Sums of squares for the gap of a 5-state chain with a matrix-product ground state

On an infinite chain with the states |0⟩, |1⟩, |2⟩, |3⟩, |4⟩, Ω has amplitudes ⋯A(s₁)A(s₂)⋯, where
A(0) = [[0,0,1], [−1,0,0], [0,1,0]]
A(1) = [[0,1,0], [0,0,1], [1,0,0]]
A(2) = [[1,0,0], [0,1,0], [0,0,−1]]
A(3) = [[0,0,2], [1,0,0], [0,−2,0]]
A(4) = [[0,1,0], [0,0,2], [−1,0,0]]
In H = Σhᵢ, each h = 2P₁ + P₂ + P₃ acts on 2 adjacent sites. The P's project on the spans of these vectors:
P₁: |12⟩ + |24⟩ − |30⟩; |12⟩ + |21⟩ − |24⟩ − |42⟩; |12⟩ + |30⟩ + |33⟩ + |42⟩; 2|00⟩ + 2|03⟩ − |12⟩ + |21⟩ + 2|24⟩; 3|00⟩ + |12⟩ − |21⟩ + |30⟩ + |33⟩ − |42⟩
P₂: |01⟩ + |10⟩ + |22⟩ + |34⟩ − |40⟩; |10⟩ − |13⟩ − |34⟩ + |40⟩ + |43⟩; |01⟩ − |04⟩ + |10⟩ + |13⟩ − |22⟩ + |40⟩; 2|01⟩ − |04⟩ − |13⟩ − |31⟩; 2|04⟩ − |10⟩ + |31⟩ + |40⟩; 2|10⟩ − |22⟩ + |31⟩ − |40⟩
P₃: |02⟩ + |20⟩ + |23⟩ + |32⟩; |11⟩ + |14⟩ + |20⟩ − |23⟩ − |44⟩; |02⟩ − |11⟩ + |14⟩ + |20⟩ + |41⟩ − |44⟩; |14⟩ − 2|20⟩ + |32⟩ + |44⟩; 2|02⟩ + |11⟩ − |14⟩ + |41⟩ + |44⟩
Bound the bulk gap Δ.

All bounds are rounded outwards (lower ones down, upper ones up). The percentage width comes from the printed bounds, as does the percentage after “at least”, which is rounded down.

The entries of A(s₁)A(s₂) give the 2-site states that occur in Ω:
(1,1): |01⟩ − |04⟩ − |10⟩ + |13⟩ + |22⟩ + 2|31⟩ − 2|34⟩ − |40⟩ + |43⟩
(1,2): |00⟩ − 2|03⟩ + |12⟩ + |21⟩ + |24⟩ + 2|30⟩ − 4|33⟩ + |42⟩
(1,3): −|02⟩ + |11⟩ + 2|14⟩ + |20⟩ + 2|23⟩ − 2|32⟩ + |41⟩ + 2|44⟩
(2,1): −|02⟩ + |11⟩ − |14⟩ − |20⟩ + |23⟩ + |32⟩ + 2|41⟩ − 2|44⟩
(2,2): −|01⟩ − |04⟩ + |10⟩ − 2|13⟩ + |22⟩ + |31⟩ + |34⟩ + 2|40⟩ − 4|43⟩
(2,3): −|00⟩ − 2|03⟩ − |12⟩ + |21⟩ + 2|24⟩ + |30⟩ + 2|33⟩ − 2|42⟩
(3,1): −|00⟩ + |03⟩ + |12⟩ − |21⟩ + |24⟩ + 2|30⟩ − 2|33⟩ − |42⟩
(3,2): |02⟩ + |11⟩ + |14⟩ − |20⟩ + 2|23⟩ − 2|32⟩ − |41⟩ − |44⟩
(3,3): |01⟩ + 2|04⟩ + |10⟩ + 2|13⟩ + |22⟩ − 2|31⟩ − 4|34⟩ − |40⟩ − 2|43⟩
They span 9 of 25 dimensions. Products of length 2 span all 3×3 matrices and 3 sites have exactly 9 zero-energy states. So on any longer stretch those differ only by their end indices, and Ω is the infinite chain's only one.

The transfer map E(X) = ΣA(s)XA(s)ᵀ is [[1,2,5], [2,1,5], [2,5,1]] on X₁₁,X₂₂,X₃₃ and [[1,3,1], [−3,−1,−1], [0,−3,−1]] on X₁₂,X₂₃,X₃₁ (likewise transposed). From (x + 4)(x + 1)(x − 8)(x³ + x² + 5x + 2)² = 0 its top eigenvalue is λ = 8, with left eigenvector L = diag(8, 13, 15) and right R = diag(1, 1, 1). The next in modulus is −4, so the correlation length is 1.44.

One site has density matrix [[36,0,0,−27,0], [0,36,0,0,19], [0,0,36,0,0], [−27,0,0,105,0], [0,19,0,0,75]]/288. A single mode Σₓe^(ikx)(Oₓ − ⟨O⟩)Ω is orthogonal to Ω, so Δ is at most its energy f/S, where f and S are the Fourier sums over all x of ⟨O₀†HOₓ⟩ and of the connected Cₓ = ⟨O₀†Oₓ⟩. Cₓ and S come from unrounded values. The 9 best distinct bounds from the |s⟩⟨t|, with k the best multiple of π/2 or π/3 for each O:
O | ⟨O⟩ | C₀, C₁, C₂ | f | k | S | Δ ≤
|3⟩⟨0| | −3/32 | 119/1024, −193/9216, 65/9216 | 0.133 − 0.0108 cos k | π | 0.184 | 0.782
|3⟩⟨1| | 0 | 1/8, −35/1152, −61/6144 | 0.135 − 0.0432 cos k | 2π/3 | 0.173 | 0.906
|3⟩⟨2| | 0 | 1/8, −79/2304, 67/18432 | 0.123 − 0.0237 cos k | π | 575/2916 | 0.744
|3⟩⟨4| | 0 | 25/96, 13/576, −11/4608 | 0.2498 + 0.04835 cos k | 2π/3 | 0.2400 | 0.941
|4⟩⟨0| | 0 | 1/8, −1/48, −25/9216 | 0.13373 − 0.016832 cos k | π | 109/648 | 0.896
|4⟩⟨1| | 19/288 | 0.121, −0.0152, 0.0107 | 0.133 − 0.00438 cos k | π | 0.196 | 0.701
|4⟩⟨2| | 0 | 1/8, −59/2304, 19/6144 | 0.129 + 0.00353 cos k | π | 0.179 | 0.701
|4⟩⟨3| | 0 | 35/96, 13/576, −11/4608 | 0.3836 − 0.002635 cos k | 0 | 0.4051 | 0.941
|4⟩⟨4| | 25/96 | 0.193, −229/9216, 61/4608 | 0.255 − 0.0263 cos k | π | 0.296 | 0.951
Optimizing a plane wave of one tensor B that replaces the A's on 1, 2, 3 sites (36, 180, 900 parameters, 4 s) gives Δ ≤ 0.177, 0.149, 0.147 at k = π.

Lower bounds. Let εₘ be the least nonzero level of m consecutive terms with open ends. Terms more than 1 apart commute, so their products are ≥ 0, and ‖h‖ ≤ 2. Squaring the block and adding its translates, as Knabe did, then gives Δ ≥ (mεₘ − 2)/(m − 1), which no length below makes positive. More flexibly, a semidefinite program makes Σᵢⱼhᵢhⱼ/(m − |i − j|) − γΣhᵢ/m + Y⊗1 − 1⊗Y ≥ 0 on the block, where Y acts on the excited states of m − 1 terms, within each class of strings that they connect. Over all translates Y cancels and only distant products are missing, so H² ≥ γH and Δ ≥ γ.
m | largest matrix | εₘ ≥ | unknowns in Y | γ | seconds
2 | 42 | 0.1780 | 51 | fails (≈ −0.56) | 0.04
3 | 209 | 0.1581 | 2301 | 0.0929 | 5

What mattered at m = 3. Each version of that inequality is limited by a worst block state (uncertified), whose products at distance 0, 1, … add up to about the best γ, in units of its energy. With Y = 0 it has 21, 52, 27% of its energy on successive terms, whereas Y forces equal shares.
version | % of its energy in the leading parts of h | products by distance | γ
Y = 0 | P₁: 45, P₂: 32, P₃: 23 | 1.451, −1.933, 0.077 | none
no products beyond distance 1 | P₂: 36, P₁: 36, P₃: 28 | 1.356, −1.597 | none
full | P₃: 34, P₁: 33, P₂: 33 | 1.3303, −1.3383, 0.1009 | 0.0929
The best trial state puts 35, 27, 38% of its energy in P₁, P₂, P₃.

So 0.0929 ≤ Δ ≤ 0.147, a width of 37% of the upper bound. The level ε₃ exceeds Δ by at least 7.5%. A ring of 6 sites has gap 0.146 (uncertified).